Limits on short-range order in an alloy on the square lattice

The infinite square lattice consists of the integer points (x, y), with metric R² = x² + y². A fraction θ of the sites hold solute atoms (n = 1), and the rest host atoms (n = 0). Each symmetry class of pairs has a mean P = ⟨nᵢnⱼ⟩ and a Warren–Cowley parameter α = (P − θ²)/(θ − θ²).

class | R² | example | pairs per site
1 | 1 | (0,0) to (1,0) | 2
2 | 2 | (0,0) to (1,1) | 2
3 | 4 | (0,0) to (2,0) | 2
4 | 5 | (0,0) to (2,1) | 4

Bound α₄ from both sides, over all arrangements with (θ, α₁, α₂, α₃) = (1/2, −0.75, 0.75, 0.7), (1/4, −0.2, 0.35, −0.15), (1/6, 0.6, 0.6, 0.3), (2/5, −0.6, 0.5, 0.05), (1/2, −0.3, −0.3, 0.2), (1/2, −0.15, −0.5, 0.3), (1/5, 0.7, 0.5, 0.8), (1/3, −0.3, −0.15, 0) or (1/3, −0.15, 0, −0.5).

An inequality that holds in every state of a small cluster can be averaged over all the cluster's symmetry images. That makes it a linear constraint on the moments (θ, P₁, P₂, P₃, P₄) in any configuration, periodic or not. Below, a, b, c, … are the values on a cluster's sites, in order, and brackets give the classes of their pairs. Coexisting domains of periodic structures attain any weighted mean of their moments.

For (1/2, −0.75, 0.75, 0.7), P = (1 + α)/4.
Trivially P₁ ≥ 0, so α₁ ≥ −1. Let I be solute atoms only where x + y ≡ 0 mod 2 (2-site √2×√2 cell), with moments (1/2, 0, 1/2, 1/2, 0). Pure I attains it.
On the pair a (0,0), b (1,0) [in class 1], L₁ = ⟨b(1−a)⟩ = θ − P₁ ≥ 0.
P₁ = θ − L₁ ≤ 1/2, so α₁ ≤ 1. Let II be the pure host, with moments (0, 0, 0, 0, 0). Let III be the pure solute, with moments (1, 1, 1, 1, 1). The mixture (1/2) II + (1/2) III attains it.

Now fix α₁ = −0.75, so that P₁ = 1/16.
On the right triangle a (0,0), b (1,0), c (0,1) [ab, ac in class 1; bc in 2], the integer N = a+b+c has ⟨N⟩ = 3θ and ⟨N²⟩ = 3θ + 4P₁ + 2P₂, so (N−1)(N−2) ≥ 0 gives L₂ = 1 − 3θ + 2P₁ + P₂ ≥ 0.
P₂ = 3θ + L₂ − 1 − 2P₁ ≥ 3/8, so α₂ ≥ 1/2. Let IV be solute atoms only where y ≡ 0 mod 2 (2-site cell), with moments (1/2, 1/4, 0, 1/2, 1/4). The mixture (3/4) I + (1/4) IV attains it.
On (0,0), (1,1) [in class 2], L₃ = ⟨a(1−b)⟩ = θ − P₂ ≥ 0.
P₂ = θ − L₃ ≤ 1/2, so α₂ ≤ 1. The mixture (1/16) II + (7/8) I + (1/16) III attains it.

Now fix α₂ = 0.75, so that P₁ = 1/16 and P₂ = 7/16.
On (0,0), (2,0), (1,1) [ac, bc in 2; ab in 3], (a+b−c)(a+b−c−1) ≥ 0 gives L₄ = θ − 2P₂ + P₃ ≥ 0.
P₃ = 2P₂ + L₄ − θ ≥ 3/8, so α₃ ≥ 1/2. Let V be solute atoms only where x − y ≡ 0 mod 3 (3-site cell), with moments (1/3, 0, 1/6, 0, 1/6). Let VI be host atoms only where x − y ≡ 0 mod 3 (3-site cell), with moments (2/3, 1/3, 1/2, 1/3, 1/2). The mixture (3/16) V + (5/8) I + (3/16) VI attains it.
On (0,0), (2,0) [in class 3], L₅ = ⟨b(1−a)⟩ = θ − P₃ ≥ 0.
P₃ = θ − L₅ ≤ 1/2, so α₃ ≤ 1. The mixture (1/32) II + (13/16) I + (1/8) IV + (1/32) III attains it.

Now fix α₃ = 0.7, so that P₁ = 1/16, P₂ = 7/16 and P₃ = 17/40.
On (0,0), (2,0), (1,2) [ab in 3; ac, bc in 4], (a+b+c−1)(a+b+c−2) ≥ 0 gives L₆ = 1 − 3θ + P₃ + 2P₄ ≥ 0.
P₄ = (3θ + L₆ − 1 − P₃)/2 ≥ 3/80, so α₄ ≥ −17/20. Let VII be solute atoms only where x − y ≡ 0, 1 mod 4 (4-site cell), with moments (1/2, 1/4, 1/4, 0, 1/4). Let VIII be solute atoms only where 3x − y ≡ 0, 1, 3, 4, 7 mod 10 (10-site √10×√10 cell), with moments (1/2, 3/10, 1/5, 1/5, 3/20). The mixture (47/60) I + (1/20) VII + (1/6) VIII attains it.
On (0,0), (1,0), (2,1) [ab in 1; bc in 2; ac in 4], (a+b−c)(a+b−c−1) ≥ 0 gives L₇ = θ + P₁ − P₂ − P₄ ≥ 0.
P₄ = θ + P₁ − P₂ − L₇ ≤ 1/8, so α₄ ≤ −1/2. Let IX be solute atoms only where 2x + y ≡ 0, 1 mod 4 (4-site cell), with moments (1/2, 1/8, 1/4, 1/4, 3/8). The mixture (1/80) II + (3/40) V + (27/40) I + (1/5) IX + (3/80) III attains it. These bounds on α₄ span 18% of a lone pair's range, −1 to 1. They rule out α₄ = 0.

For (1/4, −0.2, 0.35, −0.15), P = (1 + 3α)/16, so P₁ = 1/40, P₂ = 41/320 and P₃ = 11/320.
Trivially P₄ ≥ 0, so α₄ ≥ −1/3. Let X be solute atoms only at (0,0), with periods (2,0), (0,2) (4-site 2×2 cell), with moments (1/4, 0, 0, 1/4, 0). Let XI be solute atoms only where x − y ≡ 0 mod 4 (4-site cell), with moments (1/4, 0, 1/8, 0, 0). Let XII be solute atoms only where 4x − y ≡ 0, 1, 4, 5 mod 15 (15-site cell), with moments (4/15, 2/15, 1/15, 0, 0). The mixture (5/64) II + (1/160) X + (53/80) XI + (3/16) XII + (21/320) I attains it.
On the sites of L₆, (a+b−c)(a+b−c−1) ≥ 0 gives L₈ = θ + P₃ − 2P₄ ≥ 0.
P₄ = (θ + P₃ − L₈)/2 ≤ 91/640, so α₄ ≤ 17/40. Let XIII be solute atoms only where 2x − y ≡ 0 mod 5 (5-site √5×√5 cell), with moments (1/5, 0, 0, 0, 1/10). The mixture (3/10) II + (3/64) XIII + (9/16) V + (3/40) IX + (1/64) III attains it. These bounds on α₄ span 57% of a lone pair's range, −1/3 to 1.

For (1/6, 0.6, 0.6, 0.3), P = (1 + 5α)/36, so P₁ = 1/9, P₂ = 1/9 and P₃ = 5/72.
On the sites of L₇, (a−b+c)(a−b+c−1) ≥ 0 gives L₉ = θ − P₁ − P₂ + P₄ ≥ 0.
P₄ = P₁ + P₂ + L₉ − θ ≥ 1/18, so α₄ ≥ 1/5. Let XIV be solute atoms only where x − y ≡ 0, 1, 2 mod 6 (6-site cell), with moments (1/2, 1/3, 1/3, 1/6, 1/6). Let XV be solute atoms only where y ≡ 0, 1 mod 4 (4-site cell), with moments (1/2, 3/8, 1/4, 1/4, 1/8). The mixture (97/144) II + (1/72) I + (1/4) XIV + (1/18) XV + (1/144) III attains it.
P₄ = (θ + P₃ − L₈)/2 ≤ 17/144, so α₄ ≤ 13/20. The mixture (25/36) II + (5/72) XIII + (1/6) VII + (5/72) III attains it. These bounds on α₄ span 38% of a lone pair's range, −1/5 to 1. They rule out α₄ = 0.

For (2/5, −0.6, 0.5, 0.05), P = (4 + 6α)/25, so P₁ = 2/125, P₂ = 7/25 and P₃ = 43/250.
On a (−1,0), b (0,0), c (1,0), d (0,2) [ab, bc in 1; ac, bd in 3; ad, cd in 4], N = a+b+c+d has ⟨N⟩ = 4θ and ⟨N²⟩ = 4θ + 4P₁ + 4P₃ + 4P₄, so (N−1)(N−2) ≥ 0 gives L₁₀ = 1 − 4θ + 2P₁ + 2P₃ + 2P₄ ≥ 0.
P₄ = (4θ + L₁₀ − 1 − 2P₁ − 2P₃)/2 ≥ 14/125, so α₄ ≥ −1/5. Let XVI be solute atoms only at (0,0), (1,1), (1,3), with periods (2,2), (2,−2) (8-site 2√2×2√2 cell), with moments (3/8, 0, 1/4, 1/4, 0). Let XVII be solute atoms only where 6x − y ≡ 0, 1, 4, 5, 8, 11 mod 14 (14-site cell), with moments (3/7, 1/7, 5/28, 0, 3/14). The mixture (66/125) V + (4/125) XVI + (14/125) XVII + (41/125) I attains it.
P₄ = θ + P₁ − P₂ − L₇ ≤ 17/125, so α₄ ≤ −1/10. The mixture (63/100) V + (3/10) I + (6/125) IX + (9/500) VI + (1/250) III attains it. These bounds on α₄ span 6.0% of a lone pair's range, −2/3 to 1. They rule out α₄ = 0.

For (1/2, −0.3, −0.3, 0.2), P = (1 + α)/4, so P₁ = 7/40, P₂ = 7/40 and P₃ = 3/10.
On a (0,0), b (1,0), c (2,0), d (0,1), e (1,1), f (2,1), g (1,2) [ab, ad, bc, be, cf, de, ef, eg in 1; ae, bd, bf, ce, dg, fg in 2; ac, bg, df in 3; af, ag, cd, cg in 4], N = a+2b+c+d+2e+f+g has ⟨N⟩ = 9θ and ⟨N²⟩ = 13θ + 32P₁ + 20P₂ + 8P₃ + 8P₄, so (N−4)(N−5) ≥ 0 gives L₁₁ = 5 − 17θ + 8P₁ + 5P₂ + 2P₃ + 2P₄ ≥ 0.
P₄ = (17θ + L₁₁ − 5 − 8P₁ − 5P₂ − 2P₃)/2 ≥ 5/16, so α₄ ≥ 1/4. Let XVIII be solute atoms only where 2x − y ≡ 0, 1, 3 mod 6 (6-site cell), with moments (1/2, 1/6, 1/4, 1/6, 7/24). The mixture (2/5) IX + (3/10) XVIII + (3/10) IV attains it.
On (0,0), (2,1), (1,2) [bc in 2; ab, ac in 4], (b+c−a)(b+c−a−1) ≥ 0 gives L₁₂ = θ + P₂ − 2P₄ ≥ 0.
P₄ = (θ + P₂ − L₁₂)/2 ≤ 27/80, so α₄ ≤ 7/20. Let XIX be solute atoms only where 2x − y ≡ 0, 1 mod 5 (5-site √5×√5 cell), with moments (2/5, 1/10, 1/10, 1/10, 1/4). Let XX be host atoms only where 2x − y ≡ 0, 1 mod 5 (5-site √5×√5 cell), with moments (3/5, 3/10, 3/10, 3/10, 9/20). The mixture (1/8) XIX + (1/2) IX + (1/4) IV + (1/8) XX attains it. These bounds on α₄ span 5.0% of a lone pair's range, −1 to 1. They rule out α₄ = 0.

For (1/2, −0.15, −0.5, 0.3), P = (1 + α)/4, so P₁ = 17/80, P₂ = 1/8 and P₃ = 13/40.
On the sites of L₁₁, N = a+b+c+d+e+f+g has ⟨N⟩ = 7θ and ⟨N²⟩ = 7θ + 16P₁ + 12P₂ + 6P₃ + 8P₄, so (N−3)(N−4) ≥ 0 gives L₁₃ = 6 − 21θ + 8P₁ + 6P₂ + 3P₃ + 4P₄ ≥ 0.
P₄ = (21θ + L₁₃ − 6 − 8P₁ − 6P₂ − 3P₃)/4 ≥ 43/160, so α₄ ≥ 3/40. The mixture (9/20) XVIII + (1/2) IV + (1/20) VII attains it.
P₄ = (θ + P₂ − L₁₂)/2 ≤ 5/16, so α₄ ≤ 1/4. The mixture (1/4) XIX + (1/10) IX + (2/5) IV + (1/4) XX attains it. These bounds on α₄ span 8.8% of a lone pair's range, −1 to 1. They rule out α₄ = 0.

For (1/5, 0.7, 0.5, 0.8), P = (1 + 4α)/25, so P₁ = 19/125, P₂ = 3/25 and P₃ = 21/125.
On (0,0), (2,0), (0,1) [ac in 1; ab in 3; bc in 4], (b+c−a)(b+c−a−1) ≥ 0 gives L₁₄ = θ − P₁ − P₃ + P₄ ≥ 0.
P₄ = P₁ + P₃ + L₁₄ − θ ≥ 3/25, so α₄ ≥ 1/2. The mixture (17/25) II + (2/125) I + (12/125) IV + (16/125) XV + (2/25) III attains it.
On the sites of L₁₁, N = b+d+f+g−a−c−e has ⟨N⟩ = θ and ⟨N²⟩ = 7θ − 16P₁ + 12P₂ + 6P₃ − 8P₄, so N(N−1) ≥ 0 gives L₁₅ = 3θ − 8P₁ + 6P₂ + 3P₃ − 4P₄ ≥ 0.
P₄ = (3θ − 8P₁ + 6P₂ + 3P₃ − L₁₅)/4 ≤ 19/125, so α₄ ≤ 7/10. The mixture (88/125) II + (16/125) IV + (8/125) VII + (13/125) III attains it. These bounds on α₄ span 16% of a lone pair's range, −1/4 to 1. They rule out α₄ = 0.

For (1/3, −0.3, −0.15, 0), P = (1 + 2α)/9, so P₁ = 2/45, P₂ = 7/90 and P₃ = 1/9.
On a (0,−1), b (1,−1), c (−1,0), d (0,0), e (1,0), f (2,0), g (0,1), k (1,1), add these lines, whose means follow the arrows:
  −2(c + f) − 3(a + b + g + k) − 4(d + e) → −24θ
  3de + 2(ab + ad + be + cd + dg + ef + ek + gk) → 19P₁
  2(ae + bd + dk + eg) + ac + bf + cg + fk → 12P₂
  ag + bk + ce + df → 4P₃
  af + ak + bc + bg + ck + fg → 6P₄
Over 2⁸ states the least sum is −5, so L₁₆ = 5 − 24θ + 19P₁ + 12P₂ + 4P₃ + 6P₄ ≥ 0.
P₄ = (24θ + L₁₆ − 5 − 19P₁ − 12P₂ − 4P₃)/6 ≥ 7/54, so α₄ ≥ 1/12. Let XXI be solute atoms only where 2x − y ≡ 0, 2 mod 6 (6-site cell), with moments (1/3, 1/12, 0, 1/6, 1/8). The mixture (4/135) X + (17/45) V + (8/15) XXI + (8/135) XVI attains it.
On a (1,−1), b (0,0), c (1,0), d (2,0), e (−1,1), f (0,1), g (1,1), k (2,1), l (3,1), m (0,2), o (1,2), p (2,2), r (1,3), add:
  −3g → −3θ
  3(cg + fg + gk + go) + ac + bc + bf + cd + dk + ef + fm + kl + kp + mo + op + or → 24P₁
  ab + ad + be + cf + ck + dl + em + fo + ko + lp + mr + pr → 12P₂
  bd + bm + co + dp + fk + mp → 6P₃
  −(af + ak + ce + cl + eo + fr + kr + lo) − 2(bk + bo + cm + cp + df + do + fp + km) → −24P₄
Over 2¹³ states the least sum is −3, so L₁₇ = 1 − θ + 8P₁ + 4P₂ + 2P₃ − 8P₄ ≥ 0.
P₄ = (1 − θ + 8P₁ + 4P₂ + 2P₃ − L₁₇)/8 ≤ 7/36, so α₄ ≤ 3/8. Let XXII be solute atoms only where 2x + y ≡ 0 mod 4 (4-site cell), with moments (1/4, 0, 0, 1/8, 1/8). The mixture (4/9) XXII + (2/15) V + (1/3) XIX + (4/45) IX attains it. These bounds on α₄ span 19% of a lone pair's range, −1/2 to 1. They rule out α₄ = 0.

For (1/3, −0.15, 0, −0.5), P = (1 + 2α)/9, so P₁ = 7/90, P₂ = 1/9 and P₃ = 0.
On a cluster of 16 sites, optimized weights (not listed), checked on all 2¹⁶ states, give L₁₈ = 21 − 104θ + 52P₁ + 40P₂ + 36P₃ + 52P₄ ≥ 0.
P₄ = (104θ + L₁₈ − 21 − 52P₁ − 40P₂ − 36P₃)/52 ≥ 233/2340, so α₄ ≥ −27/520. Let XXIII be solute atoms only where 2x − y ≡ 0, 1 mod 6 (6-site cell), with moments (1/3, 1/12, 1/12, 0, 1/8). Let XXIV be solute atoms only at (0,0), (1,2), (1,3), with periods (2,2), (2,−2) (8-site 2√2×2√2 cell), with moments (3/8, 1/8, 1/8, 0, 1/8). The mixture (8/45) XI + (1/15) V + (2/5) XXIII + (16/45) XXIV only reaches −1/40.
P₄ = (θ + P₃ − L₈)/2 ≤ 1/6, so α₄ ≤ 1/4. The mixture (7/18) XIII + (1/10) V + (7/15) XVII + (2/45) VII attains it. These bounds on α₄ span 20% of a lone pair's range, −1/2 to 1.

The searches whose results were kept took 1 s.